Ground-state bootstrap of a Hénon–Heiles potential with quartic confinement

On the whole of ℝ², with ħ = 1, H = ½(p_x² + p_y²) + V and
  V = 0.5(x² + y²) + 2(x²y − y³/3) + 0.5(x² + y²)².
Bound the ground energy E₀ on both sides.

Bounds, including derived ones, are rounded outwards (lower ones down, upper ones up). Widths, growth factors and percentages come from the printed numbers, and keep two significant digits.

Expanded, V = 0.5x⁴ + x²y² + 0.5y⁴ + 2x²y − (2/3)y³ + 0.5x² + 0.5y². The ground state is invariant under x → −x. The partial derivatives of V are
  V_x = 2x³ + 2xy² + 4xy + x
  V_y = 2x²y + 2y³ + 2x² − 2y² + y
Stationarity, ⟨[H, O]⟩ = 0, gives
  O = xp_x: ⟨p_x²⟩ = 2⟨x⁴⟩ + 2⟨x²y²⟩ + 4⟨x²y⟩ + ⟨x²⟩
  O = yp_y: ⟨p_y²⟩ = 2⟨x²y²⟩ + 2⟨y⁴⟩ + 2⟨x²y⟩ − 2⟨y³⟩ + ⟨y²⟩
  O = p_y: 2⟨x²y⟩ + 2⟨y³⟩ + 2⟨x²⟩ − 2⟨y²⟩ + ⟨y⟩ = 0
So E₀ = ⟨ε⟩, with ε = 1.5x⁴ + 3x²y² + 1.5y⁴ + 5x²y − (5/3)y³ + x² + y².

Every state has ⟨O†O⟩ ≥ 0, and the ground state also has ⟨O†[H, O]⟩ ≥ 0, as O cannot lower its energy. For O = ∂_x + W, with a polynomial W, these are ⟨P⟩ ≥ 0 and ⟨N⟩ ≥ 0, where
  P = xV_x + W² − W_x, N = ½V_xx − 2WV_x + 0.5|∇W|², and likewise in the other variables.

From below:
  O = ∂_x + 1.5x + 0.9xy: P₁ = 2x⁴ + 2.81x²y² + 6.7x²y + 3.25x² − 0.9y − 1.5
  O = ∂_y + 1.5y + 0.5x² − 0.5y²: P₂ = 0.25x⁴ + 1.5x²y² + 2.25y⁴ + 3.5x²y − 3.5y³ + 3.25y² + y − 1.5
  ε − 0.5P₁ − 0.5P₂ = 0.375x⁴ + 0.845x²y² + 0.375y⁴ − 0.1x²y + (1/12)y³ − 0.625x² − 0.625y² − 0.05y + 1.5
This equals 1.2 + Σ vᵀGv, where the positive pivots of G's Gaussian elimination show that it is a sum of squares:
  v = (y², x², y, 1), G = [0.375, 0.3445, 1/24, −0.323; 0.3445, 0.375, 0.0135, −0.3261; 1/24, 0.0135, 0.021, −0.025; −0.323, −0.3261, −0.025, 0.3], pivots ≈ 0.38, 0.059, 0.0059, 0.0066
  v = (xy, x), G = [0.156, −0.0635; −0.0635, 0.0272], pivots ≈ 0.16, 0.0014
Hence E₀ ≥ 1.2.

From above:
  O = ∂_x + 2.7x: N₃ = −10.8x⁴ − 10.8x²y² − 21.6x²y − 2.4x² + y² + 2y + 4.145
  O = ∂_y + 2.7y: N₄ = −10.8x²y² − 10.8y⁴ − 10.8x²y + 10.8y³ + x² − 2.4y² − 2y + 4.145
  −ε − 0.2N₃ − 0.2N₄ = 0.66x⁴ + 1.32x²y² + 0.66y⁴ + 1.48x²y − (37/75)y³ − 0.72x² − 0.72y² − 1.658
This equals −2.25 + Σ vᵀGv:
  v = (y², x², y, 1), G = [0.66, 0.197, −37/150, −0.494; 0.197, 0.66, 0.247, −0.4945; −37/150, 0.247, 0.268, 0; −0.494, −0.4945, 0, 0.592], pivots ≈ 0.66, 0.60, 0.0048, 0.022
  v = (xy, x), G = [0.926, 0.493; 0.493, 0.269], pivots ≈ 0.93, 0.0065
Hence E₀ ≤ 2.25.

Give weight 1 to x and y and weight 2 to each momentum. Both conditions, for all O up to a total weight, and stationarity, for products of two such O, form a semidefinite program in the moments. Its least and greatest ⟨H⟩ bound E₀, and its duals are checked exactly. The width between the bounds is relative to the zero-point energy, E₀ − min V ≈ 1.44.

constraints | free moments | lower | upper | width | seconds
⟨V⟩ with position moments only | 8 | −0.0001 | none | — | 0.02
weight 2, without ⟨O†[H, O]⟩ ≥ 0 | 7 | 1.25 | none | — | 0.02
weight 2 (8 operators) | 9 | 1.25 | 2.06 | 0.56 | 0.04
weight 3 (16 operators) | 19 | 1.4317 | 1.472 | 0.028 | 0.07
weight 4 (30 operators) | 29 | 1.438252 | 1.43898 | 5.1×10⁻⁴ | 0.2
weight 5 (50 operators) | 47 | 1.43828572 | 1.43828628 | 3.9×10⁻⁷ | 0.6
weight 6 (80 operators) | 64 | 1.43828577 | 1.43828578 | 6.9×10⁻⁹ | 2

Trial states give E₀ ≤ 1.471 (Hartree product) and E₀ ≤ 1.43828578 (44 oscillator states a variable). The bootstrap's upper bound passes the first at weight 4.

With constraints left out at weight 4, each bound's distance from the opposite end of the best interval, [1.43828577, 1.43828578], grows by the factor in brackets:

restriction | lower | upper
momenta appear in no product | 1.421 (×510) | 1.99 (×790)
no product of two momenta | 1.43802 (×7.9) | 1.4397 (×2.0)
no O above weight 2 mixes variables | 1.4335 (×140) | 1.483 (×64)
⟨O†[H, O]⟩ ≥ 0 only to weight 3, stationarity kept | 1.4359 (×71) | 1.466 (×40)
⟨O†O⟩ only to weight 3 | 1.4363 (×59) | 1.449 (×15)

The same constraints bound other means. The further columns are uncertified.

mean of | certified at weight 4 | a loose optimum at weight 2, without ⟨O†[H, O]⟩ ≥ 0 | Hartree product state
y | [−0.00043, 0.00043] | 0 within 10⁻⁴ | −0.013
x² | [0.30056, 0.30141] | 0.37 | 0.28
y² | [0.30059, 0.30139] | 0.37 | 0.29
x²y² | [0.08669, 0.08699] | 0.067 | 0.082
x⁴ | [0.26031, 0.26075] | 0.20 | 0.23
p_x² | [0.8718, 0.8730] | 0.74 | 0.89

The covariance of x² and y² is in [−0.00416, −0.00335], so they are anticorrelated. A Gaussian with variances 0.28 and 0.28 gives E₀ ≤ 1.4865, above the best upper bound by 3.3% of the zero-point energy. The harmonic approximation min V + ½Σω, with min V ≈ 0 and ω ≈ 1, 1, gives 1, which is provably too low.